Classical Heisenberg spins on the stretched triangular lattice, with J₁, J₂ and J₄

The infinite stretched triangular lattice consists of the integer points (x, y) with x + y even, with metric R² = x² + 5y². Each site has a classical unit vector S in three dimensions, and H = Σ J Sᵢ·Sⱼ, counting each pair once, with couplings labelled by symmetry class.

class | R² | example | pairs per site
1 | 4 | (0,0) to (2,0) | 1
2 | 6 | (0,0) to (1,1) | 2
4 | 16 | (0,0) to (4,0) | 1

Bound the ground-state energy per site, E₀, for (J₁, J₂, J₄) = (3, −1, 1), (3, 1, 1), (−8, −3, 1) and (−4, 3, 1).

The Luttinger–Tisza method relaxes |S| = 1 on every site to ⟨|S|²⟩ = 1 on average. The energy is then a quadratic form in Fourier modes, so E₀ ≥ min λ(k), where λ is Λ = ½ Σ J e^(ik·r), summed over the separations r. Here k·r = ux + vy.
Λ = J₁ cos 2u + 2J₂ cos u cos v + J₄ cos 4u

Symmetric points of the zone give:
k₁ = (0°, 0°): J₁ + 2J₂ + J₄
k₂ = (90°, 90°): J₄ − J₁
k₃ = (0°, 180°): J₁ − 2J₂ + J₄

For (3, −1, 1), in terms of each class's mean C = ⟨Sᵢ·Sⱼ⟩, the energy per site is E = 3C₁ − 2C₂ + C₄ ≥ −6. A squared sum of the spins a, b, c, … of a cluster is never negative, and averaging it over the cluster's symmetry images constrains these means. Brackets give the classes of its pairs.
On the triangle a (0,0), b (2,0), c (1,1) [ab in class 1; ac, bc in 2], L₁ = ⟨|a + b − c|²⟩ = 3 + 2C₁ − 4C₂ ≥ 0.
On the straight row a (−2,0), b (0,0), c (2,0) [ab, bc in 1; ac in 4], L₂ = ⟨|a + b + c|²⟩ = 3 + 4C₁ + 2C₄ ≥ 0. So E + 3 = (1/2)L₁ + (1/2)L₂ ≥ 0.
In floating point, λ = 2, −2, 6 at the symmetric points. A numerical search suggests the line k = (q, 0). Along it, with t = cos q, λ = 8t⁴ − 2t² − 2t − 2, which is least at t = 1/2. The least found is −3, at k = (60°, 0°).
Coplanar spins at azimuth k·r on the site at r, with k = (60°, 0°), all at polar angle 90° (as whenever none is given), have C = (−1/2, 1/2, −1/2) and E = −3. So E₀ = −3. Relative to the size of the upper bound, the gaps were 100% (bonds) and 0 (squares). The lower bound used only ⟨|S|²⟩ = 1, so it holds for every mode. The uniform mode has eigenvalue 2, so at magnetization M, E ≥ −3 + 5M², and a field h ≥ 10, which adds −hM, saturates the spins.

For (3, 1, 1), E = 3C₁ + 2C₂ + C₄ ≥ −6.
On the sites of L₁, L₃ = ⟨|a + b + c|²⟩ = 3 + 2C₁ + 4C₂ ≥ 0. So E + 3 = (1/2)L₂ + (1/2)L₃ ≥ 0.
Here λ = 6, −2, 2 at the symmetric points. A numerical search suggests the line k = (q, 180°). Along it, with t = cos q, λ = 8t⁴ − 2t² − 2t − 2, which is least at t = 1/2. The least found is −3, at k = (60°, 180°).
Coplanar spins with k = (60°, 180°) have C = (−1/2, −1/2, −1/2) and E = −3. So E₀ = −3. The gaps were 100% (bonds) and 0 (squares).

For (−8, −3, 1), E = −8C₁ − 6C₂ + C₄ ≥ −15.
On the sites of L₂, ⟨|2b − a − c|²⟩ = 6 − 8C₁ + 2C₄, so L₄ = 3 − 4C₁ + C₄ ≥ 0. So E + 13 = L₄ + 4(1 − C₁) + 6(1 − C₂) ≥ 0.
Here λ = −13, 9, −1 at the symmetric points. The least found is −13, at k₁.
Collinear spins with k = (0°, 0°) have C = (1, 1, 1) and E = −13. So E₀ = −13. The gaps were 15% (bonds) and 0 (squares).

For (−4, 3, 1), E = −4C₁ + 6C₂ + C₄ ≥ −11. Better, E + 9 = L₄ + 6(1 + C₂) ≥ 0.
Here λ = 3, 5, −9 at the symmetric points. The least found is −9, at k₃.
Collinear spins with k = (0°, 180°) have C = (1, −1, 1) and E = −9. So E₀ = −9. The gaps were 22% (bonds) and 0 (squares).